Exact dimer ground states of a spin-(½, ½, 3/2, 3/2) chain with two dimers per cell

Each cell n ∈ ℤ has spins aₙ, bₙ, cₙ and dₙ of lengths ½, ½, 3/2 and 3/2 (ħ = 1), in that order. With Tₙ = aₙ + bₙ and Uₙ = cₙ + dₙ,

H = D + λV, D = Σₙ [0.5 Tₙ² + 0.5 Uₙ²], V = Σₙ [dₙ·Tₙ₊₁ + cₙ·Tₙ + 2 aₙ₊₁·Uₙ].

Singlets on these dimers have energy 0. Bracket the range −λ₋ ≤ λ ≤ λ₊ in which no state is lower.

Bounds are rounded outwards (lower ones down, upper ones up), but values after ≈ are rounded to the nearest. Percentages come from the printed bounds.

If C is a spin, or a sum of spins, outside a dimer of total spin T, and has length at most ℓ, then −r T²/2 ≤ C·T ≤ ℓ T²/2, with r = 1 for ℓ = ½ and ℓ + 1 otherwise, the triplet being the worst case. H ≥ 0 as long as each dimer's term in D pays for its terms in λV.

For λ > 0, the terms of V, grouped by dimer, obey (dₙ₋₁ + cₙ)·Tₙ ≥ −4 Tₙ²/2 and 2 aₙ₊₁·Uₙ ≥ −2 Uₙ²/2, so λ₊ ≥ 1/4. H is also the sum of the translates of

0.5 T₂² + 0.5 U₁² + λ[d₁·T₂ + c₂·T₂ + 2 a₂·U₁],

which on c₁…c₂ first turns negative at |λ| = 0.3024 for total spin ½, 0.3635 for 3/2, 0.5428 for 5/2 and 0.8681 for 7/2 (and no sooner for any other), so λ₊ ≥ 0.302.

Any state with ⟨λV⟩ < 0 wins once |λ| > ⟨D⟩/|⟨V⟩|. Trial states that gained little or nothing are left out. As a product state that repeats every two cells, couple c₁ + a₂ (spin 2) with d₁ to total spin ½, pointing down, so that ⟨c₁·d₁⟩ = −27/8, ⟨d₁·a₂⟩ = −9/8, ⟨cᶻ₁⟩ = −3/4, ⟨aᶻ₂⟩ = −1/4 and ⟨dᶻ₁⟩ = 1/2; likewise c₂ + a₃ with d₂, pointing up; point b₁ up and b₂ down. Per cell this has ⟨D⟩ = 5/4 and ⟨V⟩ = −43/16, so λ₊ ≤ 20/43 ≈ 0.4651. The best state of a finite run, with singlets elsewhere, gives λ₊ ≤ 0.4184 on c₁…d₂ (total spin 1) and 0.3959 on c₁…b₃ (1). Matrix-product states of bond dimension χ give λ₊ ≤ 1.5734/4.3706 ≤ 0.36 (χ = 4), 1.4488/4.1680 ≤ 0.3477 (χ = 8) and 1.4174/4.0841 ≤ 0.3471 (χ = 16). Sharing each term among its copies in a cluster, equally or optimally, gives these lower bounds on λ₊:

best cluster tried of each length | equal shares | optimized | short of 0.3471 by | time
c₁…c₂ | 0.302 | 0.302 | 13% | 0.03 s
c₁…d₂ | 0.307 | 0.332 | 4.4% | 0.06 s
c₁…a₃ | 0.3371 | 0.3372 | 2.9% | 0.2 s
c₁…b₃ | 0.295 | 0.3373 | 2.8% | 0.6 s
a₁…a₃ | 0.274 | 0.3407 | 1.8% | 3 s

So 0.3407 ≤ λ₊ ≤ 0.3471. The lower bound comes from the row a₁…a₃, and the upper from the state with χ = 16, by separate certificates that are not printed.

For λ < 0, the terms of −V, grouped by dimer, obey −(dₙ₋₁ + cₙ)·Tₙ ≥ −3 Tₙ²/2 and −2 aₙ₊₁·Uₙ ≥ −Uₙ²/2, so λ₋ ≥ 1/3. H is also the sum of the translates of

0.3 T₁² + 0.2 T₂² + 0.5 U₁² + λ[d₁·T₂ + c₁·T₁ + 2 a₂·U₁],

which on a₁…b₂ first turns negative at |λ| = 0.5126 for total spin 0, 0.4966 for 1, 0.5712 for 2 and 0.7001 for 3 (and no sooner for any other), so λ₋ ≥ 0.496.

As a product state that repeats every two cells, couple d₁ + b₂ (spin 2) with c₁ to total spin ½, pointing down, so that ⟨c₁·d₁⟩ = −27/8, ⟨c₁·b₂⟩ = −9/8, ⟨dᶻ₁⟩ = −3/4, ⟨bᶻ₂⟩ = −1/4 and ⟨cᶻ₁⟩ = 1/2; likewise d₂ + b₃ with c₂, pointing up; point a₁ up and a₂ down. Per cell this has ⟨D⟩ = 5/4 and ⟨V⟩ = 7/4, so λ₋ ≤ 5/7 ≈ 0.7143. Finite runs give λ₋ ≤ 0.5955 on c₁…d₂ (total spin 1) and 0.5644 on c₁…b₃ (1). Matrix-product states give λ₋ ≤ 1.4830/2.7321 ≤ 0.5429 (χ = 4), 1.2733/2.4297 ≤ 0.5241 (χ = 8), 1.1371/2.1954 ≤ 0.518 (χ = 16) and 1.1337/2.1942 ≤ 0.5167 (χ = 32). The shares printed above for a₁…b₂ are rounded, so its optimized bound below is higher. Clusters give these lower bounds on λ₋:

best cluster tried of each length | equal shares | optimized | short of 0.5167 by | time
c₁…c₂ | 0.458 | 0.458 | 11% | 0.02 s
a₁…b₂ | 0.476 | 0.498 | 3.6% | 0.02 s
d₁…b₃ | 0.353 | 0.503 | 2.7% | 0.06 s
d₁…c₃ | 0.462 | 0.505 | 2.3% | 0.5 s
b₁…b₃ | 0.385 | 0.505 | 2.3% | 3 s

So 0.505 ≤ λ₋ ≤ 0.5167. The lower bound comes from the row d₁…c₃, and the upper from the state with χ = 32, by separate certificates that are not printed.